A particle in a polyomino of 20 squares

· · A B · ·
· C D E F ·
· G H I J K
L M N O P Q
R S T · · ·

A to T are unit squares. Bound the lowest eigenvalue λ of the continuum −∇² in the lettered region, with ψ = 0 on its walls. How much does λ rise when one square is removed?

Bounds, including those on each rise, are rounded outwards (lower ones down, upper ones up). Gaps and rises come from the printed bounds.

Enlarging the region lowers λ, so the enclosing 6×5 box gives λ ≥ π²(1/36 + 1/25) ≥ 0.6689. Rounding it into a disc of the same area 20 also lowers it (Faber–Krahn), so λ ≥ 2.4048²π/20 ≥ 0.9084. Along a wall-to-wall chord of length ℓ, the kinetic energy is at least π²/ℓ² per unit probability. Summed over the axis-parallel chords through a point, 1/ℓ² is 1/36 + 1/25 = 61/900 in N; 1/25 + 1/25 = 2/25 in H; 1/36 + 1/16 = 13/144 in M and O; 1/25 + 1/16 = 41/400 in D, G and I; 1/16 + 1/16 = 1/8 in C and E; 1/36 + 1/9 = 5/36 in P; and no less in A, B, F, J, K, L, Q, R, S and T. So λ ≥ 61π²/900 ≥ 0.6689.

The inscribed 4×3 rectangle CDEFGHIJMNOP gives λ ≤ 25π²/144 ≤ 1.714. A better trial state mixes the normalized ground states of four rectangles, each extended by zero: u₁ on CDEFGHIJMNOP (4×3, level 1.714), u₂ on ABDEHINO (2×4, level 3.085), u₃ on CDGHMNST (2×4, level 3.085) and u₄ on LMNRST (3×2, level 3.565). Where they overlap, (∫uᵢuⱼ, ∫∇uᵢ·∇uⱼ) is (0.756, 0.934) for u₁u₂; (0.534, 0.660) for u₁u₃; (0.0823, −0.309) for u₁u₄; (0.240, −0.533) for u₂u₃; (0.0231, −0.170) for u₂u₄; (0.486, 0.834) for u₃u₄. These are rounded to the safe side, and ψ = 10u₁ + 3u₂ + 3u₃ + 2u₄ has ∫ψ² ≥ 213.1212 and ∫|∇ψ|² ≤ 322.844, so λ ≤ 1.515.

Hersch's method gives each shared edge its own number p, and adds p∫ψ² over that edge to the energy on one side and −p∫ψ² on the other, which changes nothing in total. Each square then separates into intervals with these Robin coefficients at their ends (∞ at walls), and λ is at least the lowest square's level. The table gives each interval's two coefficients and its ground state, with rounded constants and coordinates measured within the square, and adds up the exact levels, each rounded down.

square | x ends: ground state | y ends: ground state | level ≥
A | (∞, −0.04): sin(1.54x) | (−1.36, ∞): sinh(1.08(1−y)) | 2.386 − 1.161 = 1.225
B | (0.04, ∞): sin(1.60(1−x)) | (−1.41, ∞): sinh(1.16(1−y)) | 2.546 − 1.336 = 1.210
C | (∞, −1.15): sinh(0.681x) | (−0.37, ∞): sin(1.29(1−y)) | −0.464 + 1.668 = 1.204
D | (1.15, −0.02): cos(0.890x − 0.91) | (−0.34, 1.36): sin(0.643(1−y) + 0.44) | 0.791 + 0.413 = 1.204
E | (0.02, 0.95): cos(0.859x − 0.023) | (−0.32, 1.41): sin(0.682(1−y) + 0.45) | 0.737 + 0.464 = 1.201
F | (−0.95, ∞): sin(0.385(1−x)) | (−0.62, ∞): sin(1.03(1−y)) | 0.148 + 1.057 = 1.205
G | (∞, −0.63): sin(1.02x) | (−0.12, 0.37): cos(0.435y + 0.27) | 1.031 + 0.189 = 1.220
H | (0.63, 0.04): cos(0.751x − 0.70) | (0.33, 0.34): cos(0.796y − 0.39) | 0.564 + 0.634 = 1.198
I | (−0.04, 0.56): cos(0.650x + 0.061) | (0.52, 0.32): cos(0.881y − 0.53) | 0.422 + 0.776 = 1.198
J | (−0.56, 1.66): sin(0.353(1−x) + 0.21) | (0.57, 0.62): cos(1.04y − 0.50) | 0.124 + 1.080 = 1.204
K | (−1.66, ∞): sinh(1.50(1−x)) | (0.56, ∞): sin(1.86(1−y)) | −2.261 + 3.470 = 1.209
L | (∞, −1.71): sinh(1.57x) | (0.68, ∞): sin(1.91(1−y)) | −2.457 + 3.657 = 1.200
M | (1.71, −0.37): sin(0.696x + 0.39) | (0.72, 0.12): cos(0.846y − 0.71) | 0.483 + 0.715 = 1.198
N | (0.37, 0.4): cos(0.850x − 0.41) | (1.49, −0.33): sin(0.691y + 0.43) | 0.722 + 0.477 = 1.199
O | (−0.4, 0.48): sinh(0.330(1−x) + 0.84) | (∞, −0.52): sin(1.14y) | −0.110 + 1.309 = 1.199
P | (−0.48, 1): sin(0.185(1−x) + 0.18) | (∞, −0.57): sin(1.09y) | 0.034 + 1.184 = 1.218
Q | (−1, ∞): (1−x) | (∞, −0.56): sin(1.10y) | 1.209
R | (∞, −0.89): sin(0.568x) | (∞, −0.68): sin(0.949y) | 0.322 + 0.900 = 1.222
S | (0.89, −0.2): cos(0.643x − 0.94) | (∞, −0.72): sin(0.891y) | 0.414 + 0.794 = 1.208
T | (0.2, ∞): sin(1.69(1−x)) | (∞, −1.49): sinh(1.27y) | 2.851 − 1.623 = 1.228

Hence λ ≥ 1.198, set by H, I and M. Subdividing tightens this. Each row below uses the optimal p on its grid for the lower bound, and Rayleigh–Ritz with piecewise biquadratic functions for the upper one. Graded parts grow as 1:3:5:… from both ends.

parts per side | numbers p | functions | lower | upper | gap/upper | time
1 | 29 | 59 | 1.203 | 1.311 | 8.2% | 8 ms
2 equal | 138 | 277 | 1.246 | 1.300 | 4.2% | 20 ms
4 equal | 596 | 1193 | 1.271 | 1.296 | 1.9% | 60 ms
8 equal | 2472 | 4945 | 1.283 | 1.295 | 0.93% | 0.2 s
8 graded | 2472 | 4945 | 1.2875 | 1.2934 | 0.46% | 0.2 s
16 graded | 10064 | 20129 | 1.2915 | 1.2932 | 0.13% | 1.2 s

The certificate's 1.198 closes 75% of the gap between Faber–Krahn's 0.9084 and the upper bound 1.2932.

Removing a square can only raise λ. The same method encloses the new level, here for seven of the squares, favouring the well-occupied ones, beside the (uncertified) probability that each held before. Rises are measured from [1.2915, 1.2932].

removed | probability | lower | upper | rise
D | 10% | 1.958 | 1.965 | 51% to 53%
E | 10% | 1.919 | 1.925 | 48% to 50%
G | 4.8% | 1.684 | 1.689 | 30% to 31%
H | 20% | 2.549 | 2.557 | 97% to 98%
I | 19% | 2.360 | 2.368 | 82% to 84%
J | 6.2% | 1.633 | 1.638 | 26% to 27%
P | 2.2% | 1.482 | 1.487 | 14% to 16%